Bound states of a waveguide dead end with one lead

· ↑ · ·
A B C D

The lettered columns are 3, 3, 3 and 2 wide, and the row is 2 high. The arrow continues its row or column to infinity. With hard walls, bound the eigenvalues λₙ of −∇² below the continuum.

Bounds are rounded outwards (lower ones down, upper ones up).

The lead is 3 wide, so the continuum's edge is π²/9 = 1.096623. Cutting off the lead and separating these pieces, with Neumann conditions on all sides that aren't entirely wall, can only lower any level that lies below the edge:

piece | size | hard on | levels/π²
A | 3×2 | left, bottom, top | too high: (1/6)² + (1/2)² = 5/18
B | 3×2 | bottom | 0 + (1/4)² = 1/16; too high: (1/3)² + (1/4)² = 25/144
CD | 5×2 | right, bottom, top | too high: (1/10)² + (1/2)² = 13/50

With one value below 1/9, at most one level lies there. Hard walls around ABCD give 125/484, too high to show binding.

Hersch's method gives each shared border its own number p, and adds p∫ψ² over that border to the energy on one side and −p∫ψ² on the other, which changes nothing in total. Each rectangle then separates into intervals with these Robin coefficients at their ends (∞ at walls, 0 at leads), and the lettered part's energy is at least the lowest rectangle's level. The table gives each interval's two coefficients and its ground state, with rounded constants and coordinates measured within the rectangle, and adds up the exact levels, each rounded down.

cell | x ends: ground state | y ends: ground state | level ≥
A | (∞, −1.17): sinh(1.17x) | (∞, ∞): sin(πy/2) | −1.364 + 2.467 = 1.103
B | (1.17, 1.17): sin(0.691x + 0.53) | (∞, 0): sin(πy/4) | 0.478 + 0.616 = 1.094
C | (−1.17, 1.19): sinh(1.17(3−x) + 2.4) | (∞, ∞): sin(πy/2) | −1.369 + 2.467 = 1.098
D | (−1.19, ∞): sinh(1.17(2−x)) | (∞, ∞): sin(πy/2) | −1.365 + 2.467 = 1.102

The lowest is 1.094, which is below the edge and decides nothing.

Cut each lead off. A hard wall at the cut raises the levels. A Robin wall with the coefficient κ = √(t − ε), where t is that lead's threshold, can only lower any level that lies below the energy ε. With ε at the edge, finite elements (Lehmann–Goerisch from below, Ritz from above) bracket the count:

lead kept, in widths | Robin levels ≥ | hard levels ≤ | count | time
0 | 1.226 | 2.550 | 0 | 0.1 s
1/2 | 1.164 | 1.551 | 0 | 0.1 s
3/2 | 1.123 | 1.232 | 0 | 0.2 s

So no level lies below the edge.